Building a superpotential for the Gaussian well, one function at a time

In the continuum in three dimensions, H = −∇² + V(r) (ħ = 1, mass ½), with V(r) = −60e^(−r²). Bound the lowest level E with ℓ = 0 and with ℓ = 1 by factorizing H. Errors are relative to the binding energy.

Bounds are rounded outwards (lower ones down, upper ones up). Errors come from the printed numbers, unless stated otherwise.

For ℓ = 0 and any φ(r), let A = d/dr − 1/r + φ. On reduced radial functions H = A†A + L, where L = V + φ′ + 2φ/r − φ², so E ≥ inf L (Barta), as A†A ≥ 0. If the solution of Au = 0 has a finite norm and energy, it gives the upper bound ⟨L⟩. Maximizing inf L is a convex problem. Of 27 candidate terms, each step adds the one that does best and can be rounded and proved in interval arithmetic, with near ties going to the shorter formula. A few of the others, picked by rank, are compared with it, using unrounded and uncertified optima. The tables give each step's bounds, L at a few radii, and the time to round and prove the lower bound. Errors are measured from the middle of the node count's interval.

1. Alone, r e^(−0.25r²) leaves an error of 0.19%. Using r e^(−0.5r) instead would make it 11 times as large, and using r/(4 + r²) instead would make it 15 times as large. With φ = 7.078r e^(−0.25r²), L = 21.234e^(−0.25r²) − 3.539r²e^(−0.25r²) − 50.098084r²e^(−0.5r²) − 60e^(−r²) ≥ −38.766, tightest at r ≈ 0 and 0.85.
2. Adding r e^(−4r²) removes 90% of the error. That gain would be 98% as large with r/√(0.25 + r²), 75% with a constant and 49% with 1/r. With φ = 7.055r e^(−0.25r²) + 0.049r e^(−4r²), L = 21.165e^(−0.25r²) − 3.5275r²e^(−0.25r²) − 49.773025r²e^(−0.5r²) − 60e^(−r²) + 0.147e^(−4r²) − 0.392r²e^(−4r²) − 0.69139r²e^(−4.25r²) − 0.002401r²e^(−8r²) ≥ −38.7, tightest at r ≈ 0.34 and 0.72.
3. Adding r/√(0.25 + r²) removes 25% of the error. That gain would be 82% as large with r/(0.25 + r²), under 1% with 1/√r and under 1% with a constant. With φ = 7.2r e^(−0.25r²) + 0.14r e^(−4r²) − 0.1195r/√(0.25 + r²), φ′ = 3.6(2 − r²)e^(−0.25r²) + 0.14(1 − 8r²)e^(−4r²) − 0.239/(1 + 4r²)^(3/2) and L ≥ −38.6981, tightest at r ≈ 0.40 and 0.77.

A validated node count gives −38.69235 < E < −38.69234.
step | lower | error | upper | error | L(0.07) | L(0.24) | L(0.42) | L(0.64) | L(1) | time
1 | −38.766 | 0.19% | u ∉ L² | – | −38.761 | −38.716 | −38.668 | −38.696 | −38.678 | 10 ms
2 | −38.7 | 0.020% | u ∉ L² | – | −38.6893 | −38.6975 | −38.6985 | −38.6981 | −38.540 | 40 ms
3 | −38.6981 | 0.015% | u ∉ L² | – | −38.6963 | −38.6952 | −38.6980 | −38.6947 | −38.586 | 60 ms

Refitting without one term multiplies the final unrounded error by 28 (r e^(−0.25r²)), 1.6 (r e^(−4r²)) and 1.3 (r/√(0.25 + r²)). At step 2 the dual optimum (uncertified), the lowest-energy distribution that these terms can't rule out, puts probabilities 0.69 and 0.31 at r ≈ 0.328 and 0.716. Its ⟨r⟩ ≈ 0.448 and ⟨V⟩ ≈ −48.3 compare with the true 0.443 and −48.4.

For ℓ = 1, L = V + φ′ + 4φ/r − φ².

1. Alone, r e^(−0.25r²) leaves an error of 1.0%. Using r e^(−0.5r) instead would make it 2.6 times as large, and using r/(1 + r²) instead would make it 7.9 times as large. With φ = 6.766r e^(−0.25r²), L = 33.83e^(−0.25r²) − 3.383r²e^(−0.25r²) − 45.778756r²e^(−0.5r²) − 60e^(−r²) ≥ −26.17, tightest at r ≈ 0 and 1.1.
2. Adding r/√(1 + r²) removes 96% of the error. That gain would be 97% as large with r/(1 + r²). With φ = 5.65r e^(−0.25r²) + 1.1774r/√(1 + r²), L = 5.887/√(1 + r²) − 1.38627076r²/(1 + r²) − 1.1774r²/(1 + r²)^(3/2) + 28.25e^(−0.25r²) − 2.825r²e^(−0.25r²) − 13.30462r²e^(−0.25r²)/√(1 + r²) − 31.9225r²e^(−0.5r²) − 60e^(−r²) ≥ −25.914, tightest at r ≈ 0.48 and 0.92. Here u = r² exp(11.3e^(−0.25r²) − 1.1774√(1 + r²)).
3. Adding r/√(0.25 + r²) removes 36% of the error. That gain would be 84% as large with r/(0.25 + r²). With φ = 5.3r e^(−0.25r²) + 1.649r/√(1 + r²) − 0.0655r/√(0.25 + r²), φ′ = 2.65(2 − r²)e^(−0.25r²) + 1.649/(1 + r²)^(3/2) − 0.131/(1 + 4r²)^(3/2) and L ≥ −25.91, tightest at r ≈ 0, 0.57 and 0.89.

A validated node count gives −25.903017 < E < −25.903016.
step | lower | error | upper | error | L(0.2) | L(0.4) | L(0.6) | L(0.84) | L(1) | time
1 | −26.17 | 1.0% | u ∉ L² | – | −26.08 | −25.91 | −25.82 | −25.97 | −26.13 | 10 ms
2 | −25.914 | 0.042% | −25.90278 | 0.00091% | −25.884 | −25.911 | −25.910 | −25.911 | −25.907 | 40 ms
3 | −25.91 | 0.027% | −25.90285 | 0.00064% | −25.9032 | −25.9062 | −25.9099 | −25.9096 | −25.9034 | 80 ms

At step 2 the dual optimum (uncertified), the lowest-energy distribution that these terms can't rule out, puts probabilities 0.674 and 0.326 at r ≈ 0.485 and 0.913. Its ⟨r⟩ ≈ 0.625 and ⟨V⟩ ≈ −40.5 compare with the true 0.622 and −40.5.